The zero-point energy of springs on a star with five arms

Each site has a position x and a momentum p = −i∂/∂x. Enclose the lowest eigenvalue E₀ of
  (a) 2H = Σ pᵢ² + 2x₁² + 4x₂² + 4x₃² + 4x₄² + 4x₅² + 4x₆² + 3(x₁ − x₂)² + 2(x₁ − x₃)² + 2(x₁ − x₄)² + 2(x₁ − x₅)² + 2(x₁ − x₆)²
  (b) 2H = Σ pᵢ² + x₁² + x₂² + x₃² + x₄² + x₅² + x₆² + 3(x₁ − x₂)² + 3(x₁ − x₃)² + 3(x₁ − x₄)² + 3(x₁ − x₅)² + 3(x₁ − x₆)²

Bounds are rounded outwards (lower ones down, upper ones up), and the rounded matrix W has its diagonal lowered where the proof needs it. Percentages come from the rounded numbers as printed.

(a) The potential is xᵀKx/2, with K = [[13, −3, −2, −2, −2, −2], [−3, 7, 0, 0, 0, 0], [−2, 0, 6, 0, 0, 0], [−2, 0, 0, 6, 0, 0], [−2, 0, 0, 0, 6, 0], [−2, 0, 0, 0, 0, 6]]. Dropping the springs gives E₀ ≥ 5 + √2/2 ≥ 5.7071, and a product of Gaussians gives E₀ ≤ ½Σ√Kᵢᵢ = 2√6 + √7/2 + √13/2 ≤ 8.0247. The exact answer is ½ tr √K, so let W be a rounded, symmetric √K. With A = ∇ + Wx and R = K − W², 2H = A†·A + ΣWᵢᵢ + xᵀRx. If R is diagonally dominant then R ⪰ 0, and ½ tr W is a lower bound. The energy of the state exp(−xᵀWx/2) exceeds that by ¼ tr(RW⁻¹), which is at most (tr R)/(4w) if W ⪰ w > 0.

Take W = [[3.2, −0.5, −0.3, −0.3, −0.3, −0.3], [−0.5, 2.4, 0, 0, 0, 0], [−0.3, 0, 2.2, 0, 0, 0], [−0.3, 0, 0, 2.2, 0, 0], [−0.3, 0, 0, 0, 2.2, 0], [−0.3, 0, 0, 0, 0, 2.2]].
Then R = [[2.15, −0.2, −0.38, −0.38, −0.38, −0.38], [−0.2, 0.99, −0.15, −0.15, −0.15, −0.15], [−0.38, −0.15, 1.07, −0.09, −0.09, −0.09], [−0.38, −0.15, −0.09, 1.07, −0.09, −0.09], [−0.38, −0.15, −0.09, −0.09, 1.07, −0.09], [−0.38, −0.15, −0.09, −0.09, −0.09, 1.07]], whose diagonal dominates by 0.43, 0.19, 0.27, 0.27, 0.27, 0.27. So E₀ ≥ 7.2. Gershgorin's discs give w = 1.5, and E₀ ≤ 7.2 + 7.42/(4·1.5) = 2531/300 ≤ 8.4367, which does not improve on the earlier upper bound.

Take W = [[3.45, −0.5, −0.35, −0.35, −0.35, −0.35], [−0.5, 2.5, −0.05, −0.05, −0.05, −0.05], [−0.35, −0.05, 2.3, −0.05, −0.05, −0.05], [−0.35, −0.05, −0.05, 2.3, −0.05, −0.05], [−0.35, −0.05, −0.05, −0.05, 2.3, −0.05], [−0.35, −0.05, −0.05, −0.05, −0.05, 2.3]].
Then R = [[0.3575, −0.095, −0.065, −0.065, −0.065, −0.065], [−0.095, 0.49, 0.0575, 0.0575, 0.0575, 0.0575], [−0.065, 0.0575, 0.5775, 0.1, 0.1, 0.1], [−0.065, 0.0575, 0.1, 0.5775, 0.1, 0.1], [−0.065, 0.0575, 0.1, 0.1, 0.5775, 0.1], [−0.065, 0.0575, 0.1, 0.1, 0.1, 0.5775]], whose diagonal dominates by 0.0025, 0.165, 0.155, 0.155, 0.155, 0.155. So E₀ ≥ 7.575. Gershgorin's discs give w = 1.55, and E₀ ≤ 7.575 + 3.1575/(4·1.55) ≤ 8.0843, which does not improve on the earlier upper bound.

Hence 7.575 ≤ E₀ ≤ 8.0247, a gap of 19% of the upper bound on what the springs add (8.0247 − 5.7071 = 2.3176). Numerically (uncertified) E₀ ≈ 7.8994, so the lower bound has 72% of the slack.

(b) Now K = [[16, −3, −3, −3, −3, −3], [−3, 4, 0, 0, 0, 0], [−3, 0, 4, 0, 0, 0], [−3, 0, 0, 4, 0, 0], [−3, 0, 0, 0, 4, 0], [−3, 0, 0, 0, 0, 4]]. Without springs, E₀ ≥ 3, and a product of Gaussians gives E₀ ≤ ½Σ√Kᵢᵢ = 7.

Keeping only the diagonal and the bonds, take W = [[3.6, −0.6, −0.6, −0.6, −0.6, −0.6], [−0.6, 1.4, 0, 0, 0, 0], [−0.6, 0, 1.4, 0, 0, 0], [−0.6, 0, 0, 1.4, 0, 0], [−0.6, 0, 0, 0, 1.4, 0], [−0.6, 0, 0, 0, 0, 1.4]].
Then R = [[1.24, 0, 0, 0, 0, 0], [0, 1.68, −0.36, −0.36, −0.36, −0.36], [0, −0.36, 1.68, −0.36, −0.36, −0.36], [0, −0.36, −0.36, 1.68, −0.36, −0.36], [0, −0.36, −0.36, −0.36, 1.68, −0.36], [0, −0.36, −0.36, −0.36, −0.36, 1.68]], whose diagonal dominates by 1.24, 0.24, 0.24, 0.24, 0.24, 0.24. So E₀ ≥ 5.3. Gershgorin's discs give w = 0.6, and E₀ ≤ 5.3 + 9.64/(4·0.6) = 559/60 ≤ 9.3167, which does not improve on the earlier upper bound.

Take W = [[3.65, −0.55, −0.55, −0.55, −0.55, −0.55], [−0.55, 1.8, −0.1, −0.1, −0.1, −0.1], [−0.55, −0.1, 1.8, −0.1, −0.1, −0.1], [−0.55, −0.1, −0.1, 1.8, −0.1, −0.1], [−0.55, −0.1, −0.1, −0.1, 1.8, −0.1], [−0.55, −0.1, −0.1, −0.1, −0.1, 1.8]].
Then R = [[1.165, −0.2225, −0.2225, −0.2225, −0.2225, −0.2225], [−0.2225, 0.4175, 0.0275, 0.0275, 0.0275, 0.0275], [−0.2225, 0.0275, 0.4175, 0.0275, 0.0275, 0.0275], [−0.2225, 0.0275, 0.0275, 0.4175, 0.0275, 0.0275], [−0.2225, 0.0275, 0.0275, 0.0275, 0.4175, 0.0275], [−0.2225, 0.0275, 0.0275, 0.0275, 0.0275, 0.4175]], whose diagonal dominates by 0.0525, 0.085, 0.085, 0.085, 0.085, 0.085. So E₀ ≥ 6.325. Gershgorin's discs give w = 0.85, and E₀ ≤ 6.325 + 3.2525/(4·0.85) = 9903/1360 ≤ 7.2817, which does not improve on the earlier upper bound.

Hence 6.325 ≤ E₀ ≤ 7, a gap of 17% of the upper bound on what the springs add (7 − 3 = 4). Numerically E₀ ≈ 6.6794, so the lower bound has 53% of the slack.